A strict-correlation bound on the ground state of five electrons hopping on 9 sites of a triangular lattice

A finite lattice model has five spin-polarized electrons, at most one per site. Along two unit vectors at 60°, the sites are A (1,0), B (1,1), C (2,1), D (0,2), E (1,2), F (2,2), G (0,3), H (2,3), J (0,4):

  A
   B C
  D E F
   G   H
    J

The Coulomb pair energy 60/r is rounded to w = 60, 35, 30, 23, 17 at squared distances r² = 1, 3, 4, 7, 13. A trap 6r² around E gives the rounded site energies v = A 24, B 6, C 6, D 6, E 0, F 6, G 6, H 18, J 18. With n_i counting the particles on site i, the Hamiltonian is Ĥ = T + Σ v_i n_i + W, where W is the total repulsion and T hops with amplitude −t = −15 along the bonds AB, BC, BD, BE, CE, CF, DE, DG, EF, EG, FH, GJ. E₀ is its lowest eigenvalue.

Bounds are rounded outwards (lower ones down, upper ones up). Gaps come from the printed numbers.

The pair energies are
   B  C  D  E  F  G  H  J
A 60 35 35 30 23 23 17 17
B    60 60 60 35 35 23 23
C       35 60 60 30 30 23
D          60 30 60 23 30
E             60 60 35 35
F                35 60 30
G                   30 60
H                      35

Upper bounds. Without hopping, the best configuration (list of occupied sites) is ACDHJ, with repulsion 35 + 35 + 17 + 17 + 35 + 30 + 23 + 23 + 30 + 35 = 280 and site energy 72, so E₀ ≤ 352. A trial vector from diagonalizing 126 states gives E₀ ≤ 299.71, with ⟨n⟩ = A 0.93, B 0.17, C 0.70, D 0.70, E 0.20, F 0.26, G 0.26, H 0.89, J 0.89. Gaps are relative to the 52.29 that hopping gains.

Lower bounds. For any potential u, Ĥ = (T + Σ (v_i + u_i) n_i) + (W − Σ u_i n_i). The first part describes free fermions, and is at least the sum of its lowest filled levels, which are rounded down here. The second is classical, and is at least its minimum over the 126 configurations.
1. Take u = 0. The filled levels sum to −45.57 − 13.06 − 4.34 + 11.55 + 13.54 = −37.88. The classical minimum is 280, at ACDHJ. So E₀ ≥ 242.12 (gap 110%).
2. Take u = −v, which leaves bare hopping. The filled levels sum to −50.03 − 21.22 − 15.54 − 3.00 + 0.00 = −89.79. The classical minimum is 280 + 72 = 352, at ACDHJ. So E₀ ≥ 262.21 (gap 72%).
3. Take the mean field of the trial occupations, Σ_{j≠i} w_ij ⟨n_j⟩, rounded and shifted: u = (0, 104, 43, 43, 109, 85, 85, 11, 11). The filled levels sum to 18.99 + 23.71 + 25.02 + 32.56 + 45.22 = 145.50. The classical minimum is 421 − 383 = 38, at ABEFG. So E₀ ≥ 183.50 (gap 222%).
4. Maximize over u, which is Kohn–Sham theory with the strictly correlated functional, and round: u = (0, 53, 41, 41, 78, 57, 57, 24, 24). The filled levels sum to 7.32 + 22.50 + 30.29 + 37.64 + 44.75 = 142.50. The classical minimum is 341 − 191 = 150, at ABFGH (tied with ABFGJ, ACDHJ, ACEGH, ACEHJ, ADEFJ, ADEHJ, BCGHJ and BDFHJ). So E₀ ≥ 292.50 (gap 14%).

Before u is rounded, mixtures of the free ground states and of the classical minima share one density, A 0.93, B 0.27, C 0.67, D 0.67, E 0.19, F 0.29, G 0.29, H 0.85, J 0.85 (uncertified; rounding makes them total 5.01). The determinant of the filled levels is itself a trial state, with energy at most 301.8. The gap of 7.21 has two sources: the trial vector lies 1.49 above step 4's sum of levels and 5.72 above its classical minimum. Eight of the vector's likeliest configurations are
configuration | repulsion W | Σu | W − Σu above its minimum | probability
ACDHJ | 280 | 130 | 0 | 0.331
ACGHJ | 300 | 146 | 4 | 0.081
ADFHJ | 300 | 146 | 4 | 0.081
ACEHJ | 317 | 167 | 0 | 0.062
ADEHJ | 317 | 167 | 0 | 0.062
ACDFJ | 318 | 163 | 5 | 0.050
ACDGH | 318 | 163 | 5 | 0.050
ABCHJ | 323 | 142 | 31 | 0.028

Changing the hopping, with u optimized anew and each gap relative to that hopping's gain:
t | E₀ ≥, with u = 0 | E₀ ≥, best u | E₀ ≤ | gap
1 | 302.0 | 351.527 | 351.681 | 48%
3 | 297.1 | 347.79 | 349.06 | 43%
10 | 269.1 | 318.60 | 324.22 | 20%
15 | 242.1 | 292.50 | 299.71 | 14%
30 | 155.0 | 207.90 | 217.41 | 7.1%
100 | −262.2 | −205.80 | −193.97 | 2.2%